Five particles on a line with contact forces, of masses 2, 2, 2, 2 and 3

In the 1D continuum (ħ = 1), five particles with masses 2, 2, 2, 2 and 3 have
H = p₁²/4 + p₂²/4 + p₃²/4 + p₄²/4 + p₅²/6 − δ(x₁₂) − 2δ(x₁₅) − 2δ(x₂₅) − 2δ(x₃₄) − 2δ(x₃₅) − 2δ(x₄₅).
E is the bottom of the spectrum at zero total momentum, with no exchange symmetry imposed. Here xᵢⱼ = xᵢ − xⱼ.

Final and intermediate bounds are rounded outwards (lower ones down, upper ones up). Percentage gaps come from the printed bounds.

1. Pairs. If the momentum k is conjugate to a separation x, the lowest level of ak² − gδ(x) is −g²/(4a). A sum of such terms is at least the sum of their minima, and repulsions can be dropped. If each particle splits its kinetic energy equally among its attractive pairs, they get a = 1/4, 1/6, 1/6, 1/4, 1/6, 1/6, and E ≥ −(1/(1/4) + 4·4/(1/6) + 4/(1/4))/4 = −29.

2. Local energy. The kinks of ψ = exp(−0.2(5|x₁₂| + 12|x₁₅| + 12|x₂₅| + 10|x₃₄| + 12|x₃₅| + 12|x₄₅|)) cancel every δ. With the particles in a given order, ψ decays along each gap at a rate that sums the coefficients across it. Let Q = Σ (change of rate at a particle)²/(its mass). With rates in units of 0.2, Hψ/ψ = −0.02Q. Up to symmetry, with relative multiplicities marked ×, the orders are
12345 (×2): rates 17, 24, 46, 48; Q = 17²/2 + 7²/2 + 22²/2 + 2²/2 + 48²/3 = 1181
12354 (×2): rates 17, 24, 46, 22; Q = 17²/2 + 7²/2 + 22²/2 + 24²/3 + 22²/2 = 845
12534 (×2): rates 17, 24, 24, 22; Q = 17²/2 + 7²/2 + 2²/2 + 22²/2 = 413
13245 (×2): rates 17, 39, 46, 48; Q = 17²/2 + 22²/2 + 7²/2 + 2²/2 + 48²/3 = 1181
13254 (×2): rates 17, 39, 46, 22; Q = 17²/2 + 22²/2 + 7²/2 + 24²/3 + 22²/2 = 845
13425 (×2): rates 17, 39, 41, 48; Q = 17²/2 + 22²/2 + 2²/2 + 7²/2 + 48²/3 = 1181
13452 (×2): rates 17, 39, 41, 17; Q = 17²/2 + 22²/2 + 2²/2 + 24²/3 + 17²/2 = 725
13524 (×2): rates 17, 39, 39, 22; Q = 17²/2 + 22²/2 + 17²/2 + 22²/2 = 773
13542: rates 17, 39, 39, 17; Q = 17²/2 + 22²/2 + 22²/2 + 17²/2 = 773
15234 (×2): rates 17, 41, 24, 22; Q = 17²/2 + 24²/3 + 17²/2 + 2²/2 + 22²/2 = 725
15324 (×2): rates 17, 41, 39, 22; Q = 17²/2 + 24²/3 + 2²/2 + 17²/2 + 22²/2 = 725
31245 (×2): rates 22, 39, 46, 48; Q = 22²/2 + 17²/2 + 7²/2 + 2²/2 + 48²/3 = 1181
31254 (×2): rates 22, 39, 46, 22; Q = 22²/2 + 17²/2 + 7²/2 + 24²/3 + 22²/2 = 845
31425 (×2): rates 22, 39, 41, 48; Q = 22²/2 + 17²/2 + 2²/2 + 7²/2 + 48²/3 = 1181
31524: rates 22, 39, 39, 22; Q = 22²/2 + 17²/2 + 17²/2 + 22²/2 = 773
34125 (×2): rates 22, 24, 41, 48; Q = 22²/2 + 2²/2 + 17²/2 + 7²/2 + 48²/3 = 1181
By Barta's inequality a worst order, 12345, gives E ≥ −0.02·1181 = −23.62.

3. The same ψ as a trial state. An order's weight is its relative multiplicity (1 unless marked) over the product of its rates:
Σ weights = 2/900864 + 2/412896 + 2/215424 + 2/1463904 + 2/670956 + 2/1304784 + 2/462111 + 2/568854 + 1/439569 + 2/368016 + 2/598026 + 2/1894464 + 2/868296 + 2/1688544 + 1/736164 + 2/1039104 = 29/592416 ≤ 0.000048953,
Σ weights·Q = 2362/900864 + 1690/412896 + 826/215424 + 2362/1463904 + 1690/670956 + 2362/1304784 + 1450/462111 + 1546/568854 + 773/439569 + 1450/368016 + 1450/598026 + 2362/1894464 + 1690/868296 + 2362/1688544 + 773/736164 + 2362/1039104 ≥ 0.038385,
so E ≤ −0.02·0.038385/0.000048953 ≤ −15.68.

Result: −23.62 ≤ E ≤ −15.68. Relative to the trial state's total binding, 15.68, the gaps are 84.9% (equal shares) and 50.6% (local energy). Orders equivalent to 12345 hold 4.5% of ψ², and those equivalent to 12534, with the largest weight, hold 19.0%.

The same argument bounds each pair of fragments. Their largest Q add up to one of these values, each shown for one split:
2345 and 1: 12²/2 + 22²/2 + 2²/2 + 36²/3 = 748
1245 and 3: 17²/2 + 7²/2 + 12²/2 + 36²/3 = 673
1234 and 5: 5²/2 + 5²/2 + 10²/2 + 10²/2 = 125
345 and 12: 22²/2 + 22²/2 + 5²/2 + 5²/2 = 509
245 and 13: 12²/2 + 12²/2 + 24²/3 = 336
234 and 15: 10²/2 + 10²/2 + 12²/2 + 12²/3 = 220
125 and 34: 17²/2 + 7²/2 + 24²/3 + 10²/2 + 10²/2 = 461
124 and 35: 5²/2 + 5²/2 + 12²/2 + 12²/3 = 145
So the break-up threshold is at least −0.02·748 = −14.96, and the cluster is bound by at least 0.72.